Exactly solvable pieces for the mixed-spin (5/2, 1/2) Heisenberg model on a bond-depleted body-centred cubic lattice, J = (1, 1, 1, 1)

Spins 5/2 (A sites) and 1/2 (B sites) sit on an infinite body-centred cubic lattice with 1/4 of its bonds removed. Its 3D cell has four sites (A1, A2, B1, B2), and A2(−1,−1,0) is A2 shifted by (−1,−1,0) cells. Each cell's twelve bonds form four symmetry classes:
class 1, J₁ = 1: A1–A2, A1–A2(−1,−1,0) (making chains)
class 2, J₂ = 1: A1–B1, A1–B1(−1,−1,0), A2–B2(0,0,1), A2–B2(−1,−1,1) (making chains)
class 3, J₃ = 1: B1–B2, B1–B2(−1,−1,0) (making chains)
class 4, J₄ = 1: A1–A1(1,0,0), A1–A1(0,1,0), A2–A2(1,0,0), A2–A2(0,1,0) (making sheets)
H = Σ J Sᵢ·Sⱼ counts each bond once, with ħ = 1. Bound the ground-state energy per site, e.

Decimal bounds are rounded outwards (lower ones down, upper ones up). Gaps and percentages come from the printed numbers.

Let cₖ be the mean of ⟨S·S⟩ over class k. The classes have 1/2, 1, 1/2 and 1 bonds per site, so e = (1/2)c₁ + c₂ + (1/2)c₃ + c₄. An operator inequality on a small piece, averaged over its symmetry copies, constrains c₁, c₂, c₃ and c₄ in any state. Minimizing e under such constraints gives a lower bound. A piece's sites are numbered as listed, and a sum of spins shares its letter with its quantum number.

Single bonds allow −35/4 ≤ c₁, c₄ ≤ 25/4 for spins 5/2 and 5/2, −7/4 ≤ c₂ ≤ 5/4 for spins 1/2 and 5/2 and −3/4 ≤ c₃ ≤ 1/4 for spins 1/2 and 1/2, so e ≥ −61/4, with the optimum c = (−35/4, −7/4, −3/4, −35/4).

Stars.
(a) On the four-arm star {B1, B2, B2(−1,−1,0), A1, A1(1,1,0)}, K = S₂+S₃+S₄+S₅ and T = S₁+K give S₁·K = (1/2)T(T+1) − (1/2)K(K+1) − 3/8, with minimum −7/2 at (K, T) = (6, 11/2) (next −3 at (5, 9/2), then −5/2 at (4, 7/2)). Its bonds 1–4, 1–5 (class 2) and 1–2, 1–3 (class 3) give 2c₂ + 2c₃ ≥ −7/2, which the last optimum's −5 violates.
(b) On the eight-arm star {A1, B1, B1(−1,−1,0), A2, A1(1,0,0), A1(−1,0,0), A1(0,1,0), A1(0,−1,0), A2(−1,−1,0)}, K = S₂+…+S₉ and T = S₁+K give S₁·K = (1/2)T(T+1) − (1/2)K(K+1) − 35/8, with minimum −85/2 at (K, T) = (16, 27/2) (next −40 at (15, 25/2), then −75/2 at (14, 23/2)). Its bonds 1–4, 1–9 (class 1), 1–2, 1–3 (class 2) and 1–5, 1–6, 1–7, 1–8 (class 4) give 2c₁ + 2c₂ + 4c₄ ≥ −85/2, which the last optimum's −56 violates.
By (a) and (b), e = (1/4)(2c₂ + 2c₃) + (1/4)(2c₁ + 2c₂ + 4c₄) ≥ −7/8 − 85/8 = −23/2, now at c = (−25/4, −5/4, −1/2, −55/8).

Complete multipartite pieces.
(c) On the square {B1, B1(−1,−1,0), B2(−1,−1,0), A1} (opposite corners first), K = S₁+S₂, L = S₃+S₄ and T = K+L give K·L = (1/2)T(T+1) − (1/2)L(L+1) − (1/2)K(K+1), with minimum −4 at (K, L, T) = (1, 3, 2) (next −3 at (1, 2, 1)). Its bonds 1–4, 2–4 (class 2) and 1–3, 2–3 (class 3) give 2c₂ + 2c₃ ≥ −4, which the last optimum's −7/2 satisfies.
They gain nothing, as c = (−25/4, −5/4, −1/2, −55/8) still satisfies all 9 inequalities kept for these pieces. The others aren't listed here.

Trial states give upper bounds.
Put A2 and B1 down and A1 and B2 up, reversing with each step along the first or second axis. Then 2 of 2, 4 of 4, 2 of 2 and 4 of 4 bonds are antiparallel, so c = (−25/4, −5/4, −1/4, −25/4) and e ≤ −43/4 = −10.75.
On each antiparallel bond, with i up and j down, now apply exp(−2iθ SˣᵢSʸⱼ), and write s = sin θ, u = cos θ. These gates commute, and a partner of spin S shortens a site's mean spin by u^(2S). Summing 2S over a site's partners gives m = 32 (A1, A2) and 12 (B1, B2). With g = uᵐ⁻¹, a gated bond's ⟨S·S⟩ is multiplied by gᵢgⱼ + s(gᵢ + gⱼ):
  c₁ = −(25/4)u⁶² − (25/2)su³¹
  c₂ = −(5/4)u⁴² − (5/4)su¹¹ − (5/4)su³¹
  c₃ = −(1/4)u²² − (1/2)su¹¹
  c₄ = −(25/4)u⁶² − (25/2)su³¹
At s = 0.03, c ≈ (−6.44776, −1.30088, −0.26246, −6.44776) and e ≤ −11.1037.

Each row keeps the pieces above it, except in the last column. Gaps run from the exact fractions above to the −11.1037 of the gated state, relative to its magnitude.
pieces added | inequalities kept for these pieces (the strongest for each left side) | e ≥ | gap | e ≥ from these and single bonds
single bonds | 8 | −15.2500 | 37% | −15.2500
stars | 22 | −11.5000 | 3.6% | −11.5000
complete multipartite pieces | 9 | −11.5000 | 3.6% | −12.2500
The last column also rests on:
  2c₁ + 2c₂ + 4c₄ ≥ −45, from equal weights on the complete bipartite graph of 2 + 4 sites {A1, A1(1,1,0), B1, A2, A1(1,0,0), A1(0,1,0)}
  for complete multipartite pieces, e = (1/4)(2c₂ + 2c₃) + (1/4)(2c₁ + 2c₂ + 4c₄) ≥ −1 − 45/4 = −49/4
Of the inequalities kept in all rows together, 27 aren't printed above, as no bound in the table needs them.

So −11.5000 ≤ e ≤ −11.1037. The gated state leaves slack 0.3733 in (a) and 1.2117 in (b). Multiplied by 1/4 and 1/4, that is 24% and 76% of the gap of 0.3963. With e ≤ −11.1037, single bonds and the lettered inequalities force c₁ ≤ −1.207; c₂ ≤ −0.207; c₄ ≤ −4.978.

Varying J₂ alone also uses:
  2c₂ ≥ −3, from equal weights on the two-arm star {B1, A1, A1(1,1,0)}
  2c₃ ≥ −1, from equal weights on the two-arm star {B1, B2, B2(−1,−1,0)}
  2c₁ + 4c₄ ≥ −40, from equal weights on the six-arm star {A1, A2, A1(1,0,0), A1(−1,0,0), A1(0,1,0), A1(0,−1,0), A2(−1,−1,0)}
The bound is then a broken line:
J₂ | optimal c | e ≥
0 to 1 | (−25/4, −5/4, −1/2, −55/8) | −41/4 − (5/4)J₂
1 to 2 | (−25/4, −3/2, −1/4, −27/4) | −10 − (3/2)J₂